Moment hierarchy for a compass–Γ-type model on the trillium lattice, K = (−1, −1), Γ = −0.3

Spins 1/2 with Pauli matrices σ = (X, Y, Z) sit on the infinite trillium lattice (a chiral cubic net with three triangles at each site). Its 3D cell has four sites (A1 to A4), and A3(0,0,1) is A3 shifted by (0,0,1) cells. Each cell's twelve bonds form two symmetry classes:
class 1, K₁ = −1: x-bonds A1–A2, A1–A4, A2–A3(0,0,1), A3–A4(−1,0,−1); y-bonds A1–A2(0,−1,0), A1–A4(0,0,−1), A2–A3, A3–A4(−1,1,−1) (making a connected net)
class 2, K₂ = −1: z-bonds A1–A3, A1–A3(1,0,0), A2–A4(0,1,0), A2–A4(−1,1,0) (making chains)
H = Σ K σᵞᵢσᵞⱼ + Γ Σ (σᵅᵢσᵝⱼ + σᵝᵢσᵅⱼ) counts each bond once, with Γ = −0.3. Here γ is the bond's own axis, and α and β are the other two. Bound the ground-state energy per site, e.

Bounds and proved ranges are rounded outwards (lower ends down, upper ends up). Gaps and percentages come from the printed numbers.

Let k₁, k₂ be the means of ⟨σᵞσᵞ⟩ over each class and g₁, g₂ those of ⟨σᵅσᵝ + σᵝσᵅ⟩ over each class. Then e = −2k₁ − k₂ − 0.6 g₁ − 0.3 g₂. A symmetry that permutes the bonds' axes permutes X, Y and Z with them, by a rotation that includes time reversal if the permutation is odd. One bond is diagonal in Bell states, with levels 1, 1, −0.4, −1.6. Term by term, e ≥ −3 × 1.6 = −4.8000.

Any state bounds e from above. These repeat a unit along the given cell vectors, perhaps with commuting or disjoint gates on top, so that interval arithmetic can evaluate them on the infinite lattice.
optimized unit | repeated by | e ≤
four unentangled spins | (1,0,0) (0,1,0) (0,0,1) | −1.6 + 10⁻⁶
four spins with 12 commuting gates exp(−iθSᶻSᶻ), one a bond, in local axes | (1,0,0) (0,1,0) (0,0,1) | −1.8405
one 16-site cluster | (2,0,0) (0,1,1) (0,1,−1) | −1.7734
one 16-site cluster joined by four 4-site gates | (1,1,−1) (1,0,1) (1,−1,−1) | −1.8634

The matrix ⟨P†Q⟩ over any list of operators is positive semidefinite in every state. A ground state averaged over symmetries keeps its energy, so entries can be equated under translations and 8 point operations, and many vanish or coincide by spin symmetries and time reversal. Optimizing over the remaining entries, or moments, is a semidefinite program, whose dual certificate is verified in interval arithmetic. The list is centred on A1, with 1 included, and reach is the sum of an operator's sites' distances from the centre, in bonds. For example, with A1, A2, A2(0,−1,0), A3 as sites 0 to 3, the matrix's real part includes
P \ Q | X₀ | X₁ | Y₃ | iZ₀Y₂ | iZ₀Z₁
X₀ | 1 | k₁ | ⟨X₀Y₃⟩ | k₁ | ⟨Y₀Z₁⟩
X₁ | k₁ | 1 | ⟨X₁Y₃⟩ | 0 | ⟨Z₀Y₁⟩
Y₃ | ⟨X₀Y₃⟩ | ⟨X₁Y₃⟩ | 1 | 0 | 0
iZ₀Y₂ | k₁ | 0 | 0 | 1 | ⟨Z₁Y₂⟩
iZ₀Z₁ | ⟨Y₀Z₁⟩ | ⟨Z₀Y₁⟩ | 0 | ⟨Z₁Y₂⟩ | 1

rung | operators added (how many) | moments | e ≥ | relative gap to −1.8634 | uncertified k₁, k₂, g₁, g₂ | seconds
1 | X, Y, Z to reach 1 (21); H's own bond strings to reach 1 (18) | 72 | −2.2575 | 21% | 0.53, 0.53, 0.75, 0.75 | <0.1
2 | X, Y, Z to reach 2 (93); H's own bond strings to reach 2 (27) | 455 | −2.1991 | 18% | 0.49, 0.53, 0.77, 0.74 | 0.3
3 | other Pauli strings on bonds to reach 2 (54) | 998 | −1.9973 | 7.2% | 0.42, 0.45, 0.79, 0.80 | 1
4 | X, Y, Z to reach 3 (237) | 1759 | −1.9658 | 5.5% | 0.42, 0.43, 0.78, 0.79 | 6

Starting from rung 3's −1.9973, each group of operators is either dropped or extended by one shell:
operators | e ≥ if dropped | next reach (how many) | moments | e ≥ if extended
X, Y, Z | −2.1994 | 3 (237) | 1759 | −1.9658
H's own bond strings | −2.0002 | not run | – | –
other Pauli strings on bonds | −2.1991 | not run | – | –
Dropping X, Y, Z costs most, 0.2021 or 151% of that rung's gap.

Rung 4 raises the −4.8000 found by hand to −1.9658, with a separate certificate that isn't printed. So −1.9658 ≤ e ≤ −1.8634, which is 0.2634 to 0.3658 below the unentangled state's −1.6. Diagonalizing 16 sites with periods (2,0,0) (0,1,1) (0,1,−1) gives an uncertified −1.8915. Minimizing and maximizing a mean under rung 3 and e ≤ −1.8634 bounds it too.
symmetry-averaged mean | rung 4, uncertified | best trial state | proved range
k₁ | 0.417 | 0.394 | 0.263 to 0.529
k₂ | 0.428 | 0.377 | 0.171 to 0.696
g₁ | 0.781 | 0.793 | not run
g₂ | 0.787 | 0.738 | 0.229 to 1.157

At other values of Γ, rung 3 and a state with commuting gates, its repeating unit and angles chosen afresh for each row, give these bounds, beside the rung's uncertified means:
Γ | e ≥ | e ≤ | relative gap | k₁ | k₂ | g₁ | g₂
−0.9 | −3.4807 | −3.2269 | 7.9% | 0.40 | 0.41 | 0.83 | 0.85
−0.7 | −2.9795 | −2.7645 | 7.8% | 0.41 | 0.42 | 0.83 | 0.84
−0.5 | −2.4832 | −2.3022 | 7.9% | 0.41 | 0.43 | 0.82 | 0.83
−0.1 | −1.5565 | −1.3820 | 13% | 0.44 | 0.49 | 0.61 | 0.58
0.1 | −1.5231 | −1.2973 | 17% | 0.45 | 0.50 | −0.40 | −0.33
0.5 | −2.1613 | −1.8104 | 19% | 0.40 | 0.44 | −0.59 | −0.65